A sum of squares for six Majorana fermions with seven couplings

The γᵢ are Hermitian, with γᵢγⱼ + γⱼγᵢ = 2δᵢⱼ, and act on 8 states, of both fermion parities. A string is a Hermitian product such as iγ₁γ₂, and squares to 1. Enclose the lowest eigenvalue E₀ of
  (a) H = iγ₁γ₂ − iγ₁γ₆ + γ₁γ₂γ₄γ₅ − γ₁γ₂γ₅γ₆ − γ₁γ₃γ₄γ₅ + γ₂γ₃γ₅γ₆ + γ₂γ₄γ₅γ₆
  (b) H = 3iγ₁γ₂ − iγ₁γ₆ − γ₁γ₂γ₄γ₅ − 2γ₁γ₂γ₅γ₆ + 3γ₁γ₃γ₄γ₅ − γ₂γ₃γ₅γ₆ + γ₂γ₄γ₅γ₆

Bounds are rounded outwards (lower ones down, upper ones up). Unless stated otherwise, percentages come from the rounded numbers as printed.

(a) Giving each term its own lowest eigenvalue, E₀ ≥ −7. The aim is to write the energy as a constant plus squares A†A, whose means cannot be negative. Take
  A₁ = 3 − 10γ₁γ₂γ₅γ₆ + 6γ₁γ₃ + 3γ₁γ₄ + 3γ₂γ₆ − 2iγ₂γ₅ + iγ₄γ₅ + 6iγ₅γ₆ − iγ₁γ₂γ₄γ₅ − 2iγ₂γ₃γ₄γ₅ + γ₁γ₂γ₄γ₆ + γ₂γ₃γ₄γ₆
    A₁†A₁ = 211 − 60γ₁γ₂γ₅γ₆ + 30iγ₂γ₅ + 6iγ₄γ₅ + 54iγ₅γ₆ + 24γ₁γ₂γ₄γ₆ − 30γ₂γ₃γ₄γ₆ + 120γ₂γ₃γ₅γ₆ + 60γ₂γ₄γ₅γ₆ − 6iγ₁γ₅ − 40iγ₁γ₆ + 120iγ₁γ₂ + 20iγ₄γ₆ − 20γ₁γ₃γ₄γ₅ + 30γ₁γ₂γ₃γ₆
  A₂ = 3 − 10γ₁γ₂γ₅γ₆ + 3γ₁γ₄ − 3γ₂γ₆ − 6γ₄γ₆ − 4iγ₂γ₅ − iγ₄γ₅ + iγ₁γ₂γ₄γ₅ + 2iγ₂γ₃γ₄γ₅ − γ₁γ₂γ₄γ₆ + 5γ₂γ₃γ₄γ₆
    A₂†A₂ = 211 − 60γ₁γ₂γ₅γ₆ − 20iγ₄γ₆ − 30iγ₂γ₅ − 6iγ₄γ₅ + 120γ₁γ₂γ₄γ₅ − 24γ₁γ₂γ₄γ₆ + 30γ₂γ₃γ₄γ₆ + 60γ₂γ₄γ₅γ₆ + 6iγ₁γ₅ − 80iγ₁γ₆ − 100γ₁γ₃γ₄γ₅ − 30γ₁γ₂γ₃γ₆ − 54iγ₅γ₆
Let W = A₁†A₁ + A₂†A₂, and compare it with the energy term by term:
operator | coefficient in W | in 120H
iγ₁γ₂ | 120 | 120
iγ₁γ₆ | −40 − 80 = −120 | −120
γ₁γ₂γ₄γ₅ | 120 | 120
γ₁γ₂γ₅γ₆ | −60 − 60 = −120 | −120
γ₁γ₃γ₄γ₅ | −20 − 100 = −120 | −120
γ₂γ₃γ₅γ₆ | 120 | 120
γ₂γ₄γ₅γ₆ | 60 + 60 = 120 | 120
iγ₂γ₅ | 30 − 30 = 0 | 0
iγ₄γ₅ | 6 − 6 = 0 | 0
iγ₅γ₆ | 54 − 54 = 0 | 0
γ₁γ₂γ₄γ₆ | 24 − 24 = 0 | 0
γ₂γ₃γ₄γ₆ | −30 + 30 = 0 | 0
iγ₁γ₅ | −6 + 6 = 0 | 0
iγ₄γ₆ | 20 − 20 = 0 | 0
γ₁γ₂γ₃γ₆ | 30 − 30 = 0 | 0
1 | 211 + 211 = 422 | 0
So 120H = W − 422. As ⟨W⟩ ≥ 0, E₀ ≥ −211/60 ≥ −3.5167.

For an upper bound, start from the uniform mixture with γ₁γ₃γ₄γ₅ = γ₁γ₂γ₅γ₆ = 1. With c = cos θ and s = sin θ, U = exp(iθG/2) has U†PU = cP + i·sPG if P anticommutes with G. Apply U in turn for
  G = iγ₁γ₃, c₁ = 21/29, s₁ = 20/29
  G = iγ₁γ₄, c₂ = 21/29, s₂ = 20/29
  G = iγ₂γ₃, c₃ = 15/17, s₃ = 8/17
  G = γ₃γ₄γ₅γ₆, c₄ = 12/13, s₄ = 5/13
Only products of the fixed strings have nonzero means in the starting state, so ⟨iγ₁γ₂⟩ = 0, ⟨iγ₁γ₆⟩ = c₃s₄ = 75/221, ⟨γ₁γ₂γ₄γ₅⟩ = −s₃ = −8/17, ⟨γ₁γ₂γ₅γ₆⟩ = c₁c₂c₃ = 6615/14297, ⟨γ₁γ₃γ₄γ₅⟩ = c₃c₄ = 180/221, ⟨γ₂γ₃γ₅γ₆⟩ = −s₁c₄ = −240/377, ⟨γ₂γ₄γ₅γ₆⟩ = −c₁s₂c₃c₄ = −75600/185861. This gives ⟨H⟩ = −75/221 − 8/17 − 6615/14297 − 180/221 − 240/377 − 75600/185861 ≤ −3.1304.

Hence −3.5167 ≤ E₀ ≤ −3.1304, a gap of 12% of the trial energy's depth below the spectrum's mean (at 0). Numerically (uncertified) E₀ ≈ −3.5059, so the upper bound has 97% of the slack. Of the unrounded lower bound's slack in the ground state, in shares rounded to add up, the squares in turn hold 24%, 76%.

(b) Term by term, E₀ ≥ −12. Take
  A₁ = 10 + 9iγ₁γ₂ − iγ₁γ₆ + 3γ₁γ₃γ₄γ₅ − 3γ₂γ₃γ₅γ₆ + γ₁γ₃ − γ₃γ₄ + 3iγ₅γ₆ + 3iγ₁γ₄γ₅γ₆ + 3γ₂γ₃γ₄γ₆
    A₁†A₁ = 229 + 180iγ₁γ₂ − 20iγ₁γ₆ + 60γ₁γ₃γ₄γ₅ − 60γ₂γ₃γ₅γ₆ + 60iγ₅γ₆ + 60γ₂γ₃γ₄γ₆ − 42γ₁γ₂γ₅γ₆ + 60γ₂γ₄γ₅γ₆ + 16iγ₃γ₆ + 24γ₁γ₂γ₄γ₆
  A₂ = 6iγ₁γ₆ + 2γ₁γ₃γ₄γ₅ − 3γ₃γ₄ + 3iγ₂γ₅ − 2iγ₁γ₄γ₅γ₆ − 2iγ₂γ₄γ₅γ₆ + 5iγ₃γ₄γ₅γ₆
    A₂†A₂ = 91 − 36γ₁γ₂γ₅γ₆ − 24γ₁γ₂γ₄γ₅ + 60γ₁γ₃γ₄γ₅ − 8iγ₃γ₆ − 20iγ₁γ₆ − 30iγ₅γ₆ − 12γ₁γ₂γ₄γ₆ − 30γ₂γ₃γ₄γ₆
Let W = A₁†A₁ + 2A₂†A₂:
operator | in W | in 60H
iγ₁γ₂ | 180 | 180
iγ₁γ₆ | −20 + 2·(−20) = −60 | −60
γ₁γ₂γ₄γ₅ | 2·(−24) = −48 | −60
γ₁γ₂γ₅γ₆ | −42 + 2·(−36) = −114 | −120
γ₁γ₃γ₄γ₅ | 60 + 2·60 = 180 | 180
γ₂γ₃γ₅γ₆ | −60 | −60
γ₂γ₄γ₅γ₆ | 60 | 60
iγ₅γ₆ | 60 + 2·(−30) = 0 | 0
γ₂γ₃γ₄γ₆ | 60 + 2·(−30) = 0 | 0
iγ₃γ₆ | 16 + 2·(−8) = 0 | 0
γ₁γ₂γ₄γ₆ | 24 + 2·(−12) = 0 | 0
1 | 229 + 2·91 = 411 | 0
So 60H = W − 411 − 12γ₁γ₂γ₄γ₅ − 6γ₁γ₂γ₅γ₆. As ⟨W⟩ ≥ 0 and no string's mean exceeds 1 in size, E₀ ≥ (−411 − 12 − 6)/60 = −7.15.

For an upper bound, start from the uniform mixture with γ₁γ₃γ₄γ₅ = −1, γ₁γ₂γ₅γ₆ = 1. Apply U in turn for
  G = γ₂γ₃γ₄γ₅, c₁ = 21/29, s₁ = −20/29
  G = iγ₁γ₄, c₂ = 24/25, s₂ = 7/25
  G = γ₃γ₄γ₅γ₆, c₃ = 12/13, s₃ = −5/13
  G = iγ₄γ₆, c₄ = 40/41, s₄ = 9/41
Then ⟨iγ₁γ₂⟩ = s₁c₂ = −96/145, ⟨iγ₁γ₆⟩ = −c₁s₃c₄ = 4200/15457, ⟨γ₁γ₂γ₄γ₅⟩ = c₂s₄ = 216/1025, ⟨γ₁γ₂γ₅γ₆⟩ = c₂c₄ = 192/205, ⟨γ₁γ₃γ₄γ₅⟩ = −c₁c₃c₄ = −10080/15457, ⟨γ₂γ₃γ₅γ₆⟩ = s₁s₂s₃c₄ = 1120/15457, ⟨γ₂γ₄γ₅γ₆⟩ = −s₂c₃ = −84/325. This gives ⟨H⟩ = 3·(−96/145) − 4200/15457 − 216/1025 − 2·(192/205) + 3·(−10080/15457) − 1120/15457 − 84/325 ≤ −6.6291.

Hence −7.15 ≤ E₀ ≤ −6.6291, a gap of 7.9% of the trial energy's depth below the spectrum's mean (at 0). Numerically E₀ ≈ −6.9084, so the upper bound has 54% of the slack. The squares hold 20%, 19%, and the leftover terms 61%.